Random isotopes in a harmonic square lattice: the zero-point energy

Atoms of mass 1 on the infinite square lattice have one displacement x each. A site has 4 neighbours. A bond costs ½K(x_i − x_j)², with K = 1. Independently, with probability 3/4, each atom has its mass multiplied by 2.
Bound the quantum ground-state energy per atom, e, with ħ = 1.

Bounds and ranges, including those in percent, are rounded outwards (lower ends down, upper ends up). Gaps and other percentages come from the printed bounds.

Let ξ = 1 or 1/2 be the factor on an atom's inverse mass, so that ξ_k = ⟨ξᵏ⟩ = 5/8, 7/16, 11/32, 19/64, 35/128. With D the force-constant matrix in mass-weighted coordinates, e = ½ tr √D per atom. This is 0.958067 to 0.958098 if every ξ = 1, and 0.677456 to 0.677478 if every ξ = 1/2. It is jointly concave in the ξ's and, as a trace norm, jointly convex in their square roots. By Jensen's inequality, the uniform crystal with ξ = 5/8 gives e ≤ 0.75745, and that with ξ = 0.6089 ≤ ⟨√ξ⟩² gives e ≥ 0.74759. The latter is also the energy of two pure domains, up to rounding, and in that form e ≥ 1/4 × 0.958067 + 3/4 × 0.677456 ≥ 0.74760.

At most μ₀ = 1 mode per atom can have ω > 0. The moments μ_k = tr Dᵏ per atom are sums over closed walks on the atoms. Staying has the weight 4/m, and stepping along a bond −K/m. Using one atom j times brings a factor ξ_j:
μ₁ = 4ξ₁ = 5/2
μ₂ = 16ξ₂ + 4ξ₁² = 137/16
μ₃ = 64ξ₃ + 48ξ₁ξ₂ = 281/8
μ₄ = 256ξ₄ + 256ξ₁ξ₃ + 132ξ₂² + 24ξ₁²ξ₂ + 8ξ₁⁴ = 82733/512
μ₅ = 1024ξ₅ + 1280ξ₁ξ₄ + 1360ξ₂ξ₃ + 240ξ₁²ξ₃ + 240ξ₁ξ₂² + 160ξ₁³ξ₂ = 204815/256

Now 2e sums ω over the modes, and μ_k sums ω²ᵏ. By Hölder's inequality, e ≤ ½√(μ₀μ₁) ≤ 0.7906 and e ≥ ½√(μ₁³/μ₂) ≥ 0.6754. Polynomials that are nonnegative for ω ≥ 0 and have no odd power beyond ω, summed over the modes, do better:
(ω − 1)²(ω − 2)²(ω² + 6ω + 11) = ω⁶ − 12ω⁴ + 75ω² − 108ω + 44 ≥ 0, so 216e ≤ 44μ₀ + 75μ₁ − 12μ₂ + μ₃, or e ≤ 0.7587.
ω(ω − 1.5)²(ω − 2.5)²(316ω³ + 2528ω² + 7201ω + 7680) = 316ω⁸ − 5597ω⁶ + 36387.25ω⁴ − 129135.9375ω² + 108000ω ≥ 0, so 216000e ≥ 129135.9375μ₁ − 36387.25μ₂ + 5597μ₃ − 316μ₄, or e ≥ 0.7259.

Such polynomials with n double roots need the moments up to μ_2n, and the best roots are Gauss nodes. The moments are exact, from an expansion in the fluctuations of ξ with the listed number of terms.
n | μ_2n/μ_(2n−1) | terms | e ≥ | e ≤ | gap/upper bound | seconds from n − 1 to n
2 | 4.60 | 110 | 0.7298 | 0.7565 | 3.5% | 0.002
3 | 5.20 | 604 | 0.7401 | 0.7511 | 1.5% | 0.004
4 | 5.51 | 3062 | 0.7440 | 0.7495 | 0.73% | 0.009
5 | 5.71 | 14810 | 0.7457 | 0.7489 | 0.43% | 0.04
6 | 5.85 | 70116 | 0.74661 | 0.74857 | 0.26% | 0.2
8 | 6.05 | 1503882 | 0.74739 | 0.74831 | 0.12% | 5
The moments haven't caught up with the lower bound from uniform crystals, and 0.74760 ≤ e ≤ 0.74831.

The random mixture lies at most 0.094% above two pure domains. At other probabilities, with n = 7 or the domains for the lower bound:
probability | μ₁ | μ₂ | e ≥ | e ≤ | excess over domains
0.1 | 3.8 | 18.41 | 0.93000 (domains) | 0.93053 | at most 0.057%
0.25 | 3.5 | 16.0625 | 0.88791 (domains) | 0.88871 | at most 0.090%
0.5 | 3 | 12.25 | 0.81776 (domains) | 0.81872 | at most 0.12%
0.9 | 2.2 | 6.41 | 0.70551 (domains) | 0.70605 | at most 0.076%